LiH³⁺ in a hard spheroid

Let r₁ and r₂ be the distances from z = −0.5 and z = 0.5 on the axis. An electron is kept to r₁ + r₂ < 2, with ψ = 0 on the boundary and H = −½∇² − 1/r₁ − 3/r₂, in atomic units. Enclose E, the lowest level with L_z = 2, in the 3D continuum.

Bounds are rounded outwards (lower ones down, upper ones up), as are the least and greatest ratios before they are added. Gaps come from the printed numbers.

Removing the wall and merging the charges gives E ≥ −8/9.

With ξ, η = (r₁ ± r₂) and ψ = (x + iy)² f(ξ)g(η), 2r₁r₂(H − ε)ψ/ψ = α(ξ) + β(η), where
  αf = (1 − ξ²)f″ − 6ξf′ − (½εξ² + 4ξ)f,
  βg = (η² − 1)g″ + 6ηg′ + (½εη² − 2η)g.
For positive f and g that vanish at the wall, min α + min β ≥ 0 proves E ≥ ε, and max α + max β ≤ 0 proves E ≤ ε, since (H − ε)ψ/ψ then has one sign (Barta). Put ξ = 1 + t in f and η = 1 − 2t in g, with derivatives in t from now on. When a quotient's numerator and denominator are expanded in t^j(1 − t)^(n − j), it is a weighted mean of the ratios of their coefficients.

At ε = 14:
  αf = −(2t + t²)f″ − (6 + 6t)f′ − (11 + 18t + 7t²)f, and a finite α needs f″(1) = −4f′(1),
  f = (1 − t)(4 − 4t + t²) = 4 − 8t + 5t² − t³,
  α = (4 − 12t + 9t² + 10t³ − 7t⁴)/(4 − 4t + t²),
  with ratios 4/4 ≈ 1.000, 4/12 ≈ 0.333, −3/13 ≈ −0.231, 8/6 ≈ 1.333, 4/1 ≈ 4.000.
  βg = −(t − t²)g″ − (3 − 6t)g′ + (5 − 24t + 28t²)g,
  g = 2 + 2t − 3t² − 3t³ + 4t⁴ − t⁵,
  β = (4 − 2t − 4t² − 55t³ + 187t⁴ − 235t⁵ + 136t⁶ − 28t⁷)/(2 + 2t − 3t² − 3t³ + 4t⁴ − t⁵),
  with ratios 4/2 ≈ 2.000, 26/16 ≈ 1.625, 68/51 ≈ 1.333, 35/82 ≈ 0.427, 27/72 ≈ 0.375, 10/35 ≈ 0.286, 3/9 ≈ 0.333, 3/1 ≈ 3.000.
Since −0.24 + 0.28 > 0, E ≥ 14.

At ε = 17:
  αf = −(2t + t²)f″ − (6 + 6t)f′ − (12.5 + 21t + 8.5t²)f,
  f = (1 − t)(4 − 3t − t² + t³) = 4 − 7t + 2t² + 2t³ − t⁴,
  α = (−8 + 5.5t + 5.5t² − 2t³ − 12.5t⁴ − 8.5t⁵)/(4 − 3t − t² + t³),
  with ratios −8/4 ≈ −2.0000, −34.5/17 ≈ −2.0294, −52.5/27 ≈ −1.9444, −32.5/20 ≈ −1.6250, −18/7 ≈ −2.5714, −20/1 ≈ −20.0000.
  βg = −(t − t²)g″ − (3 − 6t)g′ + (6.5 − 30t + 34t²)g,
  g = 2 + 4t − 4t² − 5t³ + 5t⁴ − t⁵,
  β = (1 + 22t − 59t² − 16.5t³ + 261.5t⁴ − 376.5t⁵ + 200t⁶ − 34t⁷)/(2 + 4t − 4t² − 5t³ + 5t⁴ − t⁵),
  with ratios 1/2 ≈ 0.5000, 29/18 ≈ 1.6111, 94/62 ≈ 1.5161, 53.5/105 ≈ 0.5095, 80.5/95 ≈ 0.8474, 70/46 ≈ 1.5217, 9.5/11 ≈ 0.8636, −1.5/1 ≈ −1.5000.
Since −1.625 + 1.612 < 0, E ≤ 17.

Polynomials fitted to flatten α and β do better, and are checked exactly. Numerical solutions guide the fits and each ε. The ranges are taken at ε ≈ E, and gaps are relative to the rise 16.4 above the free level for charge 4.
degree | range of α | range of β | lower | upper | relative gap | seconds
2 | 21 | 2.1 | 11 | 38 | 1.6 | 0.1
3 | 1.7 | 1.0 | 14.5 | 20.3 | 0.35 | 0.2
4 | 0.71 | 0.18 | 15.0 | 16.1 | 0.067 | 0.2
6 | 0.0072 | 0.0069 | 15.501 | 15.516 | 9.1e-4 | 0.2
8 | 4.7e-5 | 1.6e-4 | 15.50807 | 15.50830 | 1.4e-5 | 0.2
11 | 2.3e-9 | 2.8e-7 | 15.50818810 | 15.50818839 | 1.8e-8 | 0.2
α and β approach the separation constants −0.9424 and 0.9424 (uncertified).

Scaling the wall and both foci together:
focus's z | lower | upper
0.35 | 35.26113 | 35.26114
0.45 | 19.87694 | 19.87695
0.5 | 15.50818 | 15.50819
0.7 | 6.69171 | 6.69172